Pairing of 10 active electrons in shells on a sphere's surface: quasi-spin bounds

Above two frozen levels, the model keeps three levels (l=2, l=3, l=4) at ε = 0, 3, 7 (in model units), with room for Ω = 5, 7, 9 time-reversed pairs. All 10 electrons are paired (seniority 0). With p_j pairs in level j, and S₊ = Σ S_j₊ creating a pair in any state,
H = 6 p₂ + 14 p₃ − G S₊S₋, G = 0.3.
Bound the lowest energy E in this sector.

Bounds are rounded outwards (lower ones down, upper ones up), and the terms that go into them to the safe side. Gaps come from the printed numbers, unless stated otherwise.

The levels are quasi-spins 5/2, 7/2, 9/2, with S_j₊S_j₋ = p_j(Ω_j − p_j + 1). The Fermi sea p = (5, 0, 0) gives E ≤ 0 − 0.3·(5·1) = −1.5. The total quasi-spin is ≤ 21/2, so its Casimir gives S₊S₋ ≤ 5·17 = 85 and E ≥ 0 − 0.3·85 = −25.5. The state φ that attains 85 fills each level to 5/21, and has energy (5/21)·168 − 25.5 ≤ 14.500.

Schur complement. The state φ draws 5 of 21 places without replacement, so its energy variance is (5·16/20)·[2016/21 − (168/21)²] ≤ 128. Orthogonal to φ the quasi-spin is ≤ 19/2, so S₊S₋ ≤ 4·16 and H ≥ 0 − 0.3·64 = −19.2. The lower root of (14.5 − E)(−19.2 − E) = 128 gives E ≥ −22.646.

Two-level pieces. Write H as a sum of two pieces, each with one step of the spectrum and a share of G, so that E is at least the sum of their minima. With q pairs above level k, a piece is tridiagonal in q, for two quasi-spins that Perron–Frobenius makes maximal.
k | piece | quasi-spins | q | lowest ≥
1 | 6 q − 0.228 S₊S₋ | 5/2, 8 | 0 to 5 | −3.7553
2 | 8 q − 0.072 S₊S₋ | 6, 9/2 | 0 to 5 | −3.1227
Piece 1 has diagonal (−1.14, 0.528, 3.108, 6.6, 11.004, 16.32) and off-diagonal −0.228·(√80, √240, √378, √416, √300). Shifted by 3.7553, its pivots are 2.62, 2.69, 2.23, 1.55, 0.777, 0.0016 > 0.
Piece 2 has diagonal (−2.88, 4.76, 12.688, 20.904, 29.408, 38.2) and off-diagonal −0.072·(√360, 24, √630, √528, √300). Shifted by 3.1227, its pivots are 0.243, 0.193, 0.356, 14.8, 32.3, 41 > 0.
Summing both, E ≥ −6.878.

Barta. No off-diagonal element of H is positive, so E is at least the least local energy Hψ/ψ of any ψ > 0. With the amplitude Π x_j^p_j on each placement of the 5 pairs, Hψ/ψ = Σ 2ε_j p_j − G[5 + (Σ p_j/x_j)(Σ (Ω_j − p_j) x_j)]. For x = 1, 0.297, 0.154, the five lowest of the 21 fillings p and the highest are
(0, 5, 0): 30 − 0.3·(5 + 16.8351·6.98) ≥ −6.753
(5, 0, 0): 0 − 0.3·(5 + 5·3.465) ≥ −6.698
(0, 0, 5): 70 − 0.3·(5 + 32.4676·7.695) ≥ −6.452
(0, 4, 1): 38 − 0.3·(5 + 19.9616·7.123) ≥ −6.156
(0, 1, 4): 62 − 0.3·(5 + 29.3411·7.552) ≥ −5.976
(2, 0, 3): 42 − 0.3·(5 + 21.4806·6.003) ≥ 1.815
So E ≥ −6.753.

Cauchy–Schwarz. With weights w = 0.415, 0.382, 0.203 of sum 1, S₊S₋ ≤ Σ S_j₊S_j₋/w_j, so H ≥ Σ f_j(p_j) with convex f_j:
f₁ = −(0.3/0.415) p(6 − p), increments −3.614, −2.169, −0.723, 0.723, 2.169
f₂ = 6 p − (0.3/0.382) p(8 − p), increments 0.503, 2.073, 3.644, 5.215, 6.785, 8.356, 9.927
f₃ = 14 p − (0.3/0.203) p(10 − p), increments 0.700, 3.655, 6.611, 9.567, …, 24.345
The 5 smallest increments end at 0.700 (next: 0.723) and give p = (3, 1, 1), so E ≥ −6.5061 + 0.5026 + 0.6995 ≥ −5.304.

The projected BCS state (S₁₊ + 0.2 S₂₊ + 0.081 S₃₊)⁵|0⟩/5! has a squared norm of about 3.26, the t⁵ coefficient of (1 + t)⁵ (1 + 0.04 t)⁷ (1 + 0.006561 t)⁹. It has ⟨p⟩ ≈ 4.12, 0.722, 0.160 and, from unrounded values, Σ 2ε_j⟨p_j⟩ ≤ 6.5721 and ⟨S₊S₋⟩ ≥ 35.08314, so E ≤ 6.5721 − 0.3·35.08314 ≤ −3.9528. Barta's least and greatest local energies Hψ/ψ for a converged ψ > 0 (21 components, 10 ms) give −4.0585 ≤ E ≤ −4.0584, with ⟨p⟩ ≈ 4.15, 0.688, 0.160. That upper bound is a gain of 2.5584 on the sea, of which this projected state misses 4.1%.

The column G = 0.3 gives the gap from each lower bound above to −4.0584, as a share of that gain. The other two use their own gains, and retuned, unrounded bounds.
method | G = 0.075 | G = 0.3 | G = 1.2 | time
Casimir | 9694% | 838% | 57% | <1 ms
Schur | 12157% | 727% | 26% | <1 ms
two-level pieces | 63% | 110% | 2.8% | 9 ms
Barta | 351% | 105% | 2.1% | 20 ms
Cauchy–Schwarz | 0.17% | 49% | 17% | 30 ms